Extended Bose–Hubbard model on the simple cubic lattice at fixed chemical potential: moment bootstrap

Each site of the infinite simple cubic lattice holds any number of bosons, n = b†b. A site has 6 neighbours.
H = −Σ_⟨ij⟩ (b_i†b_j + h.c.) + Σ_⟨ij⟩ n_i n_j + 3 Σ n_i(n_i − 1) − (9/2) Σ n_i.
Bound e, the lowest energy per site over all particle numbers.

Bounds and proved ranges are rounded outwards (lower ends down, upper ends up). Gaps come from the rounded bounds.

For a first lower bound, dropping (b_i − b_j)†(b_i − b_j) ≥ 0 and n_i n_j ≥ 0 from every bond leaves 3n(n − 1) − (21/2)n on each site. For n = 0, 1, 2, … this convex function starts 0, −21/2, −15, −27/2, −6, so e ≥ −15.

Trial states give the upper bounds −5.263 from a mean-field product with ⟨n⟩ = 0.98 and |⟨b⟩| = 0.95; −5.332 from a product of clusters of 4 sites.

The bootstrap works with the moments of a large periodic lattice's ground state, which stays a ground state when averaged over the space group, complex conjugation and the global phase. Let 1 be a neighbour of site 0, and average over the choices. Then
e = −(9/2)⟨n⟩ + 3⟨b†²b²⟩ − 6⟨b₀†b₁⟩ + 3⟨n₀n₁⟩.
Minimizing this under constraints that the ground state obeys gives a lower bound. For any operators O, the matrix ⟨O†O′⟩ is positive (positivity), and ⟨[H, O]⟩ = 0 (stationarity). As no O can lower the energy, the matrix G(O, O′) = ½⟨O†[H, O′] + O′†[H, O]⟩ is positive too (stability). For example,
G(b, b) = (9/2)⟨n⟩ − 6⟨b†²b²⟩ + 6⟨b₀†b₁⟩ − 6⟨n₀n₁⟩
G(b†, b†) = −9/2 + (27/2)⟨n⟩ + 6⟨b†²b²⟩ − 6⟨b₀†b₁⟩ + 6⟨n₀n₁⟩
G(n, n) = 6⟨b₀†b₁⟩
G(b², b²) = 3⟨b†²b²⟩ − 12⟨b†³b³⟩ + 12⟨b₀†²b₀b₁⟩ − 12⟨b₀†²b₁†b₀²b₁⟩
G(b†b², b†b²) = −(3/2)⟨b†²b²⟩ − (27/2)⟨b†³b³⟩ − 6⟨b†⁴b⁴⟩ + 12⟨b₀†²b₀b₁⟩ − 6⟨b₀†²b₁†b₀²b₁⟩ + 6⟨b₀†³b₀²b₁⟩ − 6⟨b₀†³b₁†b₀³b₁⟩
G(b†², b†²) = −6 + 84⟨n⟩ + 69⟨b†²b²⟩ + 12⟨b†³b³⟩ − 24⟨b₀†b₁⟩ + 48⟨n₀n₁⟩ − 12⟨b₀†²b₀b₁⟩ + 12⟨b₀†²b₁†b₀²b₁⟩
G(b, b†b²) = −(3/2)⟨b†²b²⟩ − 6⟨b†³b³⟩ + 6⟨b₀†²b₀b₁⟩ − 6⟨b₀†²b₁†b₀²b₁⟩

The first rung is positivity for the operators 1, b₀², b₀³, and b, b† and n on site 0 and its 6 neighbours. Later rungs add stationarity and stability, which grow with the moments in use, and these groups of operators with their adjoints (not counting any that the first rung has):
hops (12 operators): b_i†b_j, n_j on bonds at site 0
far (36 operators): b within two steps
cubics (62 operators): b_i, n_i b_i, n_i b_j, b_i†b_j² on the hops' bonds
pairs (25 operators): b_i², b_i b_j there
quartics (37 operators): b_i†²b_i², b_i†²b_i b_j, n_i n_j there
integers: ⟨O†(n₀ − m)(n₀ − m − 1)O′⟩ is positive, for m = 0…3 and O of degree 2 or less
Each dual certificate is checked in interval arithmetic. Its residual is controlled by a priori bounds ⟨b†ᵏbᵏ⟩ ≤ 2.8, 4.9, 7.3, 12, … for k = 1, 2, …, which follow from G(bᵏ, bᵏ) ≥ 0.

Each row keeps the earlier constraints. Where there was a choice, the first column shows the gap that each candidate would leave, and the best was taken, except that pairs went before integers. Gaps to −5.332 are relative to the size of the best trial state's hopping energy, which is 5.46.
gap if added | added | moments | largest matrix | e ≥ | gap | seconds (other candidates excluded)
– | first rung | 9 | 8 | −7.594 | 41% | 0.04
– | stationarity and stability | 23 | 8 | −7.594 | 41% | 0.05
hops 12%, far 41%, cubics 20%, pairs 41%, quartics 41%, integers 41% | hops | 77 | 20 | −5.971 | 12% | 0.1
far 12%, cubics 9.3%, pairs 9.9%, quartics 9.2%, integers 12% | quartics | 175 | 57 | −5.832 | 9.2% | 0.3
far 9.1%, cubics 8.2%, pairs 9.1%, integers 8.8% | cubics | 511 | 57 | −5.780 | 8.2% | 2
far 6.6%, pairs 8.2%, integers 8.2% | far | 774 | 57 | −5.690 | 6.6% | 7
pairs 6.6%, integers 6.5% | pairs | 774 | 57 | −5.690 | 6.6% | 7
– | integers | 774 | 57 | −5.685 | 6.5% | 7
The last rung has 43 stationarity equations. Its gap is 10% without hops, 10% without stability, 8.6% without cubics, 8.2% without far, 7.7% without quartics, 6.6% without stationarity, 6.6% without integers and still 6.5% without pairs.

Some optimal moments of the first and last rungs follow. They are uncertified, and quantities at an optimum use their unrounded values. Extremizing a moment on the last rung, with the energy held below the best trial state's, proves a range for it. A dash marks a first-rung moment that isn't in e, or a range that wasn't calculated.
moment | first rung | last rung | proved range
⟨n⟩ | 1.13 | 1.00 | 0.90 to 1.08
⟨b†²b²⟩ | 200.60 | 0.58 | 0.40 to 0.75
⟨b₀†b₁⟩ | 1.13 | 0.94 | 0.76 to 0.99
⟨n₀n₁⟩ | −199.191 | 0.904 | –
⟨b†³b³⟩ | – | 0.205 | –
At the last optimum, G(b, b†b²)² ≤ G(b, b) G(b†b², b†b²) reads 0.742² ≤ 1.25 × 2.47. The bounds leave open whether the density is exactly 1. In all, −5.685 ≤ e ≤ −5.332. Fitted to the last rung's moments, the operator A ≈ b₀ + 0.13n₀b₀ − 0.27 Σ_j b_j + 0.046n₀ Σ_j b_j + 0.055 Σ_j n_j b_j has ⟨A†A⟩ = 3.9×10⁻⁶ before rounding, against 1.0 for its first term alone, so its square is a nearly tight constraint.

With stationarity, stability, hops, quartics and cubics added, at other chemical potentials:
coefficient of Σ n | e ≥ | trial state's e | ⟨n⟩
−3/2 | −3.14 | −2.76 | 0.60 to 0.84
−3 | −4.37 | −3.95 | 0.74 to 0.97
−6 | −7.40 | −6.91 | 1.00 to 1.23
−15/2 | −9.20 | −8.68 | 1.13 to 1.36